Quantum Max Cut on a graph with 11 vertices and 15 edges

On 11 qubits, hᵢⱼ = (1 − SWAPᵢⱼ)/2 projects on a singlet. Bound the top eigenvalue λ of Σ hᵢⱼ over the 15 edges 1–2, 1–11, 2–3, 3–4, 4–5, 4–6, 4–9, 5–6, 5–10, 6–7, 7–8, 8–9, 8–10, 9–10, 10–11.

Bounds are rounded outwards (lower ones down, upper ones up). Percentages come from the printed bounds, and the share of λ that the matching achieves is rounded down.

Any state's score bounds λ from below. A maximum cut, {1,3,5,6,8,9,11} | {2,4,7,10}, misses 1–11, 5–6, 8–9, and scores 12/2 as a product state. Singlets on the matching 1–11, 3–4, 5–10, 6–7, 8–9 leave 1/4 on the other edges, and score 5 + 10/4 = 7.5.

From above, a star of d edges has Σh ≤ (d+1)/2, so the positive parts of 2⟨h⟩ − 1 form a fractional matching. Its dual, yᵢ + yⱼ ≥ 1 with y = 1/2 on every vertex, gives λ ≤ (15 + 5.5)/2 = 10.25.

Squares of Hermitian operators are nonnegative, and expand by h² = h and {hᵢⱼ, hᵢₖ} = (hᵢⱼ + hᵢₖ − hⱼₖ)/2. Images are under (1 2)(3 11)(4 10)(5 9)(6 8).
  (3 − 2(h₁,₂ + h₁,₁₁))² = 9 − 6(h₁,₂ + h₁,₁₁) − 2h₂,₁₁, weight 14, 2 images
  (8 − 4h₃,₄ − h₄,₅ − 2h₄,₆ − 5h₄,₉)² = 64 − 32h₃,₄ − 9.5h₄,₅ − 18h₄,₆ − 37.5h₄,₉ − 2h₃,₅ − 4h₃,₆ − 10h₃,₉ − h₅,₆ − 2.5h₅,₉ − 5h₆,₉, weight 3, 2 images
  (7 − 2h₄,₅ − 4(h₅,₆ + h₅,₁₀))² = 49 − 16h₄,₅ − 28(h₅,₆ + h₅,₁₀) − 4(h₄,₆ + h₄,₁₀) − 8h₆,₁₀, weight 2, 2 images
  (3 − 2(h₆,₇ + h₇,₈))² = 9 − 6(h₆,₇ + h₇,₈) − 2h₆,₈, weight 29
  (8 − 6h₁,₁₁ − 5h₁₀,₁₁)² = 64 − 45h₁,₁₁ − 40h₁₀,₁₁ − 15h₁,₁₀, weight 2, 2 images
  (3 − 2(h₄,₅ + h₄,₆ + h₅,₆))² = 9 − 6(h₄,₅ + h₄,₆ + h₅,₆), weight 19, 2 images
The weighted sum is ≥ 0, with constant 2×14×9 + 2×3×64 + 2×2×49 + 29×9 + 2×2×64 + 2×19×9 = 1691. Dropping non-edges, each coefficient of −h should reach 174:
  1–2: 2×14×6 = 168, short by 6
  1–11, 2–3: 14×6 + 2×45 = 174
  3–4, 10–11: 3×32 + 2×40 = 176
  4–5, 9–10: 3×9.5 + 2×16 + 19×6 = 174.5
  4–6, 8–10: 3×18 + 2×4 + 19×6 = 176
  4–9, 5–10: 3×37.5 + 2×28 = 168.5, short by 5.5 each
  5–6, 8–9: 3×1 + 2×28 + 19×6 = 173, short by 1 each
  6–7, 7–8: 29×6 = 174
Since h ≤ 1, λ ≤ (1691 + 19)/174 < 9.8276.

Diagonalization certifies 8.6094 ≤ λ ≤ 8.6095. Measured from the lower end, the stars are 19% off and these squares 14%. At level k of a hierarchy, a semidefinite program finds the best sum of squares of degree-k polynomials in Paulis or swaps:
  Pauli level 1 (30 moments): λ ≤ 11.8565, 38% off
  swap level 1 (540 moments, 0.2 s): λ ≤ 9.0815, 5.5% off
  Pauli level 2 (540 moments, 0.4 s): λ ≤ 8.8490, 2.8% off
  swap level 1 plus products of two edges (1637 moments, 3 s): λ ≤ 8.6324, 0.27% off

Uncertified ⟨h⟩ at swap level 1 (in brackets, the top eigenstate), for one edge of each symmetry class: 0.64 (0.45) on 1–2, 0.77 (0.90) on 1–11, 0.63 (0.45) on 3–4, 0.45 (0.62) on 4–5, 0.38 (0.23) on 4–6, 0.68 (0.76) on 4–9, 0.61 (0.40) on 5–6, 0.69 (0.73) on 6–7. The relaxation puts 17.665 on the 55 pairs within {1…11}, where a total spin ≥ 1/2 allows (11 − 1)(11 + 3)/8 = 17.5. That constraint alone gives 9.0693, closing 3% of the gap.

Total spin 11/2 scores 0. For each lower total spin S, the top eigenvalue, and its bound from swap level 1 with ⟨hS²⟩ = S(S+1)⟨h⟩ imposed:
  S = 9/2, irrep [10,1], dimension 11 − 1 = 10: 2.884; bound 2.897
  S = 7/2, irrep [9,2], dimension 55 − 11 = 44: 5.223; bound 5.366
  S = 5/2, irrep [8,3], dimension 165 − 55 = 110: 6.832; bound 7.219
  S = 3/2, irrep [7,4], dimension 330 − 165 = 165: 8.170; bound 8.468
  S = 1/2, irrep [6,5], dimension 462 − 330 = 132: 8.609; bound 9.048
Only S = 1/2 has a bound reaching λ.

By the printed squares alone, the matching achieves 7.5/9.8276 ≥ 76.3% of λ. With an integral matching the star formula would read (15 + 5)/2 = 10, and the squares prove that too.